E⊗e Jahn–Teller model: sixth level of a sector

A doublet (σz = ±1, σ₊ = σ₋† = |↑⟩⟨↓|) couples to the two circular components a and b of an untruncated vibration. In units of a's quantum,
H = a†a + b†b + 0.2(aσ₊ + a†σ₋) + 0.2(b†σ₊ + bσ₋).
Enclose the sixth-lowest eigenvalue E among the states that H connects to |0,0,↓⟩ (no quanta in a, none in b).

Bounds are rounded outwards (lower ones down, upper ones up). Gaps and percentage errors come from the printed numbers.

aσ₊ annihilates |0,0,↓⟩, and b†σ₊ and a†σ₋ alternately generate |0,0,↓⟩, |0,1,↑⟩, |1,1,↓⟩, |1,2,↑⟩, |2,2,↓⟩, …. In this chain d(n) = ⟨n|H|n⟩ and β(n) = ⟨n−1|H|n⟩², counting sites from 0.
|j,j,↓⟩: d(2j) = j + j = 2j, β(2j) = 0.04j.
|j,j+1,↑⟩: d(2j+1) = j + (j+1) = 2j + 1, β(2j+1) = 0.04(j+1).
Thus d = 0, 1, 2, 3, 4, 5, 6, 7, … and β = 0, 0.04, 0.04, 0.08, 0.08, 0.12, 0.12, 0.16, ….

For any weight q > 0, a link can lower the energy by at most qψ(n)² + (β/q)ψ(n−1)², by a completed square. So H ≥ diag R, with R(n) = d(n) − q(n) − β(n+1)/q(n+1) and q(0) = 0. For the tail, q(2j) = 0.25j and q(2j+1) = 0.25(j+1) give
R(2j) = 2j − 0.25j − 0.16 = 1.75j − 0.16,
R(2j+1) = 2j + 1 − 0.25(j+1) − 0.16 = 1.75j + 0.59.
Beyond site 8, R(n) ≥ R(9) = 7.59 ≥ x = 4.994, so there the pivots of H − x, eliminated inwards by p(n) = d(n) − x − β(n+1)/p(n+1), are at least q(n). From q(9) = 1.25, rounding down:
p(8): 3.006 − 0.2/1.25 → 2.846
p(7): 2.006 − 0.16/2.846 → 1.949
p(6): 1.006 − 0.16/1.949 → 0.923
p(5): 0.006 − 0.12/0.923 → −0.125
p(4): −0.994 + 0.12/0.125 → −0.034
p(3): −1.994 + 0.08/0.034 → 0.358
p(2): −2.994 − 0.08/0.358 → −3.218
p(1): −3.994 + 0.04/3.218 → −3.982
p(0): −4.994 + 0.04/3.982 → −4.984
With five negative pivots, Sylvester's law of inertia allows at most five levels below x, so E ≥ 4.994.

Cutting the chain after site 8 can only raise each level (Ritz). At x = 4.996, rounding up:
p(8): 3.004 → 3.004
p(7): 2.004 − 0.16/3.004 → 1.951
p(6): 1.004 − 0.16/1.951 → 0.922
p(5): 0.004 − 0.12/0.922 → −0.126
p(4): −0.996 + 0.12/0.126 → −0.043
p(3): −1.996 + 0.08/0.043 → −0.135
p(2): −2.996 + 0.08/0.135 → −2.403
p(1): −3.996 + 0.04/2.403 → −3.979
p(0): −4.996 + 0.04/3.979 → −4.985
Six are negative, so E < 4.996.

Likewise, with more digits and enough sites to converge, for levels 1 to 7:
level | uncoupled | lower | upper
1 | 0 | −0.0393 | −0.0392
2 | 1 | 0.9984 | 0.9985
3 | 2 | 1.9622 | 1.9623
4 | 3 | 2.9969 | 2.9970
5 | 4 | 3.9637 | 3.9638
6 | 5 | 4.9955 | 4.9956
7 | 6 | 5.9650 | 5.9651
Levels 2 and 3 stay at least 0.963 apart.

Levels 5 to 7 have the mean spacing D ≈ 1.00. Each row is a separate certificate, whose pivots keep more digits than the worked ones.
last site kept | lower (pivots) | upper (chain cut there) | gap/D | time
5 | 4.96 | 5.12 | 0.16 | 4 ms
6 | 4.986 | 5.005 | 0.019 | 4 ms
7 | 4.99504 | 4.99582 | 7.8e-4 | 4 ms
8 | 4.995557 | 4.995572 | 1.5e-5 | 4 ms
9 | 4.99556682 | 4.99556700 | 1.8e-7 | 4 ms
10 | 4.9955669547 | 4.9955669562 | 1.5e-9 | 5 ms

The uncertified eigenvector's largest weights are 78% on |2,3,↑⟩, 11% on |3,3,↓⟩ and 10% on |2,2,↓⟩, with ⟨a†a⟩ ≈ 2.11, ⟨b†b⟩ ≈ 2.90 and ⟨σz⟩ ≈ 0.574. Second-order perturbation theory about site 5 gives 5 + 0.12/1 − 0.12/1 ≈ 5.0000, which is too high by 0.44% of D.